Two-sided bounds for a Dirac particle in the sech well

In the continuum in three dimensions (ħ = c = 1, unit mass), the radial Dirac equations are G′ + κG/r = (1 + E − V)F and F′ − κF/r = (1 − E + V)G, with V = −0.4 sech(0.4r). Bound the lowest level above −1 for κ = −1 (1s1/2), κ = −2 (2p3/2) and κ = 1 (2p1/2). Errors are relative to the binding energy 1 − E.

Bounds are rounded outwards (lower ones down, upper ones up). Errors come from the printed numbers.

Eliminating F shows that Q = ∫[(G′ + κG/r)²/(1 + E − V) + (1 − E + V)G²] dr vanishes on an eigenfunction. Its denominator is positive for E > −1, as V ≤ 0. Completing the square with any guess y(r) for −F/G gives Q ≥ ∫(1 + y²)(L − E)G² dr, where L = V + (1 − y² + y′ − 2κy/r)/(1 + y²). So E ≥ inf L. Since Q falls as E rises, any G with Q < 0 at a trial energy under 1 puts a level below it (Talman's minimax). Averages are taken in G². From a simple start, and with coefficients from convex optimization, each step adds the term that does best and can be rounded and proved in interval arithmetic, with near ties going to the shorter formula. A few of the others, picked by rank, are compared with it, using unrounded and uncertified optima. The tables give L at a few radii, the lower bound's error, and the time to round and prove it. Errors are measured from the middle of a validated node count's interval.

Take κ = −1 (1s1/2).
1. With y = 0.2, L = V + (0.96 + 0.4/r)/1.04 ≥ 0.814, tightest at r ≈ 2.2.
2. Adding r/(25 + r²) removes 81% of the error. That gain would be 95% as large with r e^(−r) and 31% with r/(5 + r). The constant drops out. With y = 2.3r/(25 + r²), y′ + 2y/r = 2.3(75 + r²)/(25 + r²)² and L ≥ 0.86, tightest at r ≈ 2.7.
3. Adding r/√(25 + r²) removes 96% of the error. That gain would be 97% as large with r/(100 + r²) and 1.1% with r/(0.1 + r). With y = 1.02r/(25 + r²) + 0.2466r/√(25 + r²), y′ + 2y/r = 1.02(75 + r²)/(25 + r²)² + 0.2466(75 + 2r²)/(25 + r²)^(3/2) and L ≥ 0.8703, tightest at r ≈ 3.9.
4. Adding r e^(−0.1r) removes 84% of the error. That gain would be 62% as large with r/√(1 + r²) and 56% with e^(−0.5r). With y = 0.962r/(25 + r²) + 0.214r/√(25 + r²) + 0.009823r e^(−0.1r), y′ + 2y/r = 0.962(75 + r²)/(25 + r²)² + 0.214(75 + 2r²)/(25 + r²)^(3/2) + 0.0009823(30 − r)e^(−0.1r) and L ≥ 0.87065, tightest at r ≈ 1.7, 4.2 and 9.8.
A node count gives 0.8707145 < E < 0.8707146.
step | L(0.6) | L(1.6) | L(3) | L(4.8) | L(8) | error | time
1 | 1.175 | 0.833 | 0.830 | 0.888 | 0.939 | 44% | 20 ms
2 | 0.874 | 0.866 | 0.860 | 0.878 | 0.924 | 8.3% | 60 ms
3 | 0.87051 | 0.87091 | 0.87051 | 0.87055 | 0.87258 | 0.32% | 0.1 s
4 | 0.871510 | 0.870655 | 0.870699 | 0.870669 | 0.870743 | 0.050% | 0.3 s
G = r e^(−0.43r) has ⟨V⟩ ≈ −0.211142 and ⟨0.43²/(1.8777 − V)⟩ ≈ 0.088738, whose sum is below −0.1223, so E ≤ 0.8777 (5.4%). G = r e^(−0.638√(r² + 9)) has ⟨V⟩ ≈ −0.22363707 and ⟨(0.638r/√(9 + r²))²/(1.870725 − V)⟩ ≈ 0.09436193, whose sum is below −0.129275, so E ≤ 0.870725 (0.0081%). The Schrödinger equation gives about 0.87283, rest mass included, which these bounds exclude even without the node count.

Take κ = −2 (2p3/2).
1. With y = 0.17, L = V + (0.9711 + 0.68/r)/1.0289 ≥ 0.9432, tightest at r ≈ 3.0 and ∞.
2. Adding r/(25 + r²) removes 77% of the error. That gain would be 99.6% as large with r e^(−0.2r). The constant drops out. With y = 2.1r/(25 + r²), y′ + 4y/r = 2.1(125 + 3r²)/(25 + r²)² and L ≥ 0.97, tightest at r ≈ 4.8.
3. Adding r e^(−0.1r) removes 94% of the error. That gain would be 98% as large with r/(100 + r²). With y = 1.32r/(25 + r²) + 0.02687r e^(−0.1r), y′ + 4y/r = 1.32(125 + 3r²)/(25 + r²)² + 0.002687(50 − r)e^(−0.1r) and L ≥ 0.97748, tightest at r ≈ 4.1 and 11.
A node count gives 0.977928 < E < 0.977929.
step | L(2) | L(3.3) | L(5.4) | L(8.6) | L(10) | error | time
1 | 0.9752 | 0.9446 | 0.9752 | 0.9950 | 0.9953 | 157% | 20 ms
2 | 0.9949 | 0.9765 | 0.9707 | 0.9819 | 0.9860 | 36% | 50 ms
3 | 0.97999 | 0.97771 | 0.97774 | 0.97774 | 0.97752 | 2.0% | 0.1 s
G = r² e^(−0.42r) has ⟨V⟩ ≈ −0.1060784 and ⟨0.42²/(1.97867 − V)⟩ ≈ 0.0847408, whose sum is below −0.02133, so E ≤ 0.97867 (3.4%). G = r² e^(−0.461√(r² + 4)) has ⟨V⟩ ≈ −0.1083462 and ⟨(0.461r/√(4 + r²))²/(1.97817 − V)⟩ ≈ 0.0865075, whose sum is below −0.02183, so E ≤ 0.97817 (1.1%).

Take κ = 1 (2p1/2).
1. With y = −1.2/r + 0.166, y′ − 2y/r = 3.6/r² − 0.332/r and L ≥ 0.9463, tightest at r ≈ 3.5 and ∞.
2. Adding e^(−0.5r) removes 83% of the error. That gain would be 82% as large with r/√(4 + r²). With y = −0.55/r + 0.129 − 0.88e^(−0.5r), y′ − 2y/r = 1.65/r² − 0.258/r + 0.44(4 + r)e^(−0.5r)/r and L ≥ 0.9671, tightest at r ≈ 2.4, 5.4 and ∞.
3. Adding e^(−2r) removes 74% of the error. That gain would be 89% as large with r/(20 + r). With y = −0.54/r + 0.122 − 0.927e^(−0.5r) − 1.378e^(−2r), y′ − 2y/r = 1.62/r² − 0.244/r + 0.4635(4 + r)e^(−0.5r)/r + 2.756(1 + r)e^(−2r)/r and L ≥ 0.9702, tightest at r ≈ 1.1, 2.5 and 5.3.
A node count gives 0.971307 < E < 0.971308.
step | L(1) | L(3) | L(5) | L(7.9) | L(10) | error | time
1 | 1.1760 | 0.9496 | 0.9600 | 0.9814 | 0.9839 | 87% | 0.1 s
2 | 1.1025 | 0.9679 | 0.9672 | 0.9691 | 0.9710 | 15% | 0.2 s
3 | 0.9709 | 0.9705 | 0.9703 | 0.9721 | 0.9739 | 3.9% | 0.2 s
G = r² e^(−0.44r) has ⟨V⟩ ≈ −0.1136978 and ⟨(3/r − 0.44)²/(1.97223 − V)⟩ ≈ 0.0859196, whose sum is below −0.02777, so E ≤ 0.97223 (3.2%). G = r² e^(−0.493√(r² + 4)) has ⟨V⟩ ≈ −0.1183505 and ⟨(3/r − 0.493r/√(4 + r²))²/(1.97151 − V)⟩ ≈ 0.0898587, whose sum is below −0.02849, so E ≤ 0.97151 (0.71%).

Without the node counts, the best bounds above put E(−2) − E(−1) between 0.10675 and 0.10752, and E(1) − E(−2) between −0.0080 and −0.0059, which fixes the sign of this spin–orbit splitting.